Diffusion coefficient of a two-lane exclusion process

Each site of an infinite chain is a rung, with no particle (0), one in the upper (U) or lower (L) lane, or both (2). Strings of adjacent sites change at these rates:
U0 ⇌ 0U: 4 both ways
UL ⇌ 02: 1 both ways
20 ⇌ LU: 1 both ways
2L ⇌ L2: 1/4 both ways
U ⇌ L: 1 both ways
In equilibrium the sites are independent, and 0, U, L, 2 have probabilities 1/9, 2/9, 2/9, 4/9. Particles are conserved, so there is no gap: if nothing else is conserved, hydrodynamics predicts that a wave of small wave number k relaxes at the rate Dk². Bound the Green–Kubo coefficient D.

Bounds are rounded outwards (lower ones down, upper ones up). Percentages come from the printed bounds, and the one after “at least” is rounded down.

The density is 4/3, and the particle number's variance per site is χ = 4/9. By the Varadhan–Spohn formula, Dχ is the infimum of ΣPc(d + δG)². The sum is over the forward moves, of probability P, rate c and particle displacement d, and δG is the change in any weighted count G of local patterns. G = 0 gives Dχ ≤ (2/81)(4) + (4/81) + (4/81) + (8/81)(1/4) = 2/9, so D ≤ 1/2.

Upper bounds. Let N count a pattern, with * for any site. Scaling one count optimally removes b²/A, where b = ΣPc·d·δG and A = ΣPc·δG². For G = N(2U) − N(U2), the flux Pc splits by (d, δG), apart from (0, 0), as (0, −1): 40/729, (0, 1): 40/729, (1, −2): 128/6561, (1, −1): 544/6561, (1, 0): 214/2187, (1, 1): 136/6561, (1, 2): 8/6561. The distinct gains from a pattern of up to 2 sites that contains no 0, alone or less its mirror image:
G | b | A | D ≤
N(U2) | 4/81 | 1124/6561 | 0.4680
N(L2) | −2/81 | 950/6561 | 0.4906
N(2U) − N(U2) | −8/81 | 8/27 | 0.4260
N(2L) − N(L2) | 4/81 | 16/81 | 0.4723
Together, N(2U) − N(U2), N(LU) − N(UL) and N(2L) − N(L2) have A = [[216,−88,−112], [−88,176,112], [−112,112,144]]/729 and b = (−8/81, 0, 4/81). The weights −A⁻¹b = (123/358, 57/179, −165/716) remove b·A⁻¹b, and give D ≤ 0.3981.

Lower bounds. Take other reversible rates a, of either sign, on the same moves, such that forward minus backward rates in a window equal h(window less its last site) − h(window less its first). Then ΣPa·δG = 0 for every G, and Cauchy–Schwarz gives Dχ ≥ (ΣPad)²/Σ(Pa²/c).
With each rule padded to 2 sites (an odd extra site goes on the right), take a = 1 for U0→0U, 1 for UL→02, 1 for 20→LU, 1 for 2L→L2, and otherwise 0. Then h = [U] + [2], where brackets test a pattern. So Dχ ≥ (2/9)²/(1/2), and D ≥ 2/9.
With each rule padded to 3 sites (an odd extra site goes on the right), take a = 5 for U00→0U0, 5 for U0U→0UU, 5 for U0L→0UL, 5 for U02→0U2, 3 for UL0→020, 3 for ULU→02U, 3 for ULL→02L, 3 for UL2→022, 3 for 200→LU0, 3 for 20U→LUU, 3 for 20L→LUL, 3 for 202→LU2, 1 for 2L0→L20, 1 for 2LU→L2U, 1 for 2LL→L2L, 1 for 2L2→L22, 1 for 0UU→0LU, 1 for 0UL→0LL, 2 for 0U2→0L2, −1 for UU0→UL0, 1 for UU2→UL2, −1 for LU0→LL0, 1 for LU2→LL2, −2 for 2U0→2L0, −1 for 2UU→2LU, −1 for 2UL→2LL, and otherwise 0. Then h = 5[U*] − [UU] − [UL] − 2[U2] + [LU] + [LL] + 2[L2] + 3[2*]. So Dχ ≥ (14/27)²/(265/162), and D ≥ 98/265.

Optimizing over all patterns, or all such rates, within a window:
sites | independent choices of a | D ≥ | D ≤ | seconds
2 | 1 | 0.2222 | 0.3981 | <0.01
3 | 3 | 0.3703 | 0.3895 | 0.04
4 | 15 | 0.3752 | 0.3884 | 0.8
5 | 59 | 0.3857 | – | 1

So 0.3857 ≤ D ≤ 0.3884, a width of 0.70% of the upper bound. The uncorrelated estimate G = 0 is too high by at least 28%. With the same rates at other densities (a on 4 sites, G on 3):
density | bound from G = 0 | D ≥ | D ≤
4/11 | 1.492 | 1.231 | 1.307
4/5 | 0.9800 | 0.7254 | 0.7747
12/7 | 0.2552 | 0.2155 | 0.2185
36/19 | 0.1676 | 0.1560 | 0.1568